Kambe's coupling scheme for a Heisenberg magnet on a trigonal bipyramid

Site i has spin sᵢ and spin vector Sᵢ (ħ = 1). Find the lowest eigenvalue E₀, and the fields h at which the magnetization jumps when −hΣᵢ Sᵢᶻ is added, for
  (a) H = 4S₁·S₃ + 3S₁·S₄ + 3S₁·S₅ + 4S₂·S₃ + 3S₂·S₄ + 3S₂·S₅ + 3S₃·S₄ + 3S₃·S₅ + S₄·S₅, with all spins 1/2
  (b) H = 3S₁·S₃ + 2S₁·S₄ + 2S₁·S₅ + 3S₂·S₃ + 2S₂·S₄ + 2S₂·S₅ + 2S₃·S₄ + 2S₃·S₅ + 6S₄·S₅, with all spins 1/2
  (c) H = 3S₁·S₃ + 3S₁·S₄ + 3S₁·S₅ + 3S₂·S₃ + 3S₂·S₄ + 3S₂·S₅ + 3S₃·S₄ + 3S₃·S₅ + 4S₄·S₅, with all spins 1/2
  (d) H = 5S₁·S₃ + 3S₁·S₄ + 3S₁·S₅ + 5S₂·S₃ + 3S₂·S₄ + 3S₂·S₅ + 3S₃·S₄ + 3S₃·S₅ − S₄·S₅, with all spins 1/2

(a) Let A = S₁ + S₂, B = A + S₃, C = S₄ + S₅, S = B + C. Then
  H = 4A·S₃ + S₄·S₅ + 3B·C = −2A² + (1/2)B² − C² + (3/2)S² − 9/4.
These squares commute, a group of spin p has the square p(p + 1), and only the triangle rule ties their spins. For each spin of each group, keep the least sum of the terms within it, with the spins of its two parts that reach it:
  For A, spin 0 gives 0; 1 gives −4
  For B, spin 1/2 from (1, 1/2) gives −4 + 3/8 = −29/8; 3/2 from (1, 1/2) gives −4 + 15/8 = −17/8
  For C, spin 0 gives 0; 1 gives −2
  For S, spin 1/2 from (1/2, 1) gives −29/8 − 2 + 9/8 = −9/2; 3/2 from (1/2, 1) gives −29/8 − 2 + 45/8 = 0; 5/2 from (3/2, 1) gives −17/8 − 2 + 105/8 = 9

So E₀ = −9/2 − 9/4 = −27/4, at total spin 1/2. Every square is at its own optimum. The slopes of the lower convex hull of the last line are the fields: the magnetization jumps to 3/2 at h = 9/2 and to 5/2 at h = 9.

(b) With the same groups,
  H = 3A·S₃ + 6S₄·S₅ + 2B·C = −(3/2)A² + (1/2)B² + 2C² + S² − 45/8.
The least partial sums are
  For A, spin 0 gives 0; 1 gives −3
  For B, spin 1/2 from (1, 1/2) gives −3 + 3/8 = −21/8; 3/2 from (1, 1/2) gives −3 + 15/8 = −9/8
  For C, spin 0 gives 0; 1 gives 4
  For S, spin 1/2 from (1/2, 0) gives −21/8 + 3/4 = −15/8; 3/2 from (3/2, 0) gives −9/8 + 15/4 = 21/8; 5/2 from (3/2, 1) gives −9/8 + 4 + 35/4 = 93/8

So E₀ = −15/8 − 45/8 = −15/2, at total spin 1/2. Every square is at its own optimum. The magnetization jumps to 3/2 at h = 9/2 and to 5/2 at h = 9.

(c) With the same groups,
  H = 3A·S₃ + 4S₄·S₅ + 3B·C = −(3/2)A² + (1/2)C² + (3/2)S² − 33/8.
The least partial sums are
  For A, spin 0 gives 0; 1 gives −3
  For B, spin 1/2 from (1, 1/2) gives −3; 3/2 from (1, 1/2) gives −3
  For C, spin 0 gives 0; 1 gives 1
  For S, spin 1/2 from (1/2, 0) gives −3 + 9/8 = −15/8; 3/2 from (3/2, 0) gives −3 + 45/8 = 21/8; 5/2 from (3/2, 1) gives −3 + 1 + 105/8 = 89/8

So E₀ = −15/8 − 33/8 = −6, at total spin 1/2. Every square is at its own optimum. The magnetization jumps to 3/2 at h = 9/2 and to 5/2 at h = 17/2.

(d) With the same groups,
  H = 5A·S₃ − S₄·S₅ + 3B·C = −(5/2)A² + B² − 2C² + (3/2)S² − 9/8.
The least partial sums are
  For A, spin 0 gives 0; 1 gives −5
  For B, spin 1/2 from (1, 1/2) gives −5 + 3/4 = −17/4; 3/2 from (1, 1/2) gives −5 + 15/4 = −5/4
  For C, spin 0 gives 0; 1 gives −4
  For S, spin 1/2 from (1/2, 1) gives −17/4 − 4 + 9/8 = −57/8; 3/2 from (1/2, 1) gives −17/4 − 4 + 45/8 = −21/8; 5/2 from (3/2, 1) gives −5/4 − 4 + 105/8 = 63/8

So E₀ = −57/8 − 9/8 = −33/4, at total spin 1/2. Every square is at its own optimum. The magnetization jumps to 3/2 at h = 9/2 and to 5/2 at h = 21/2.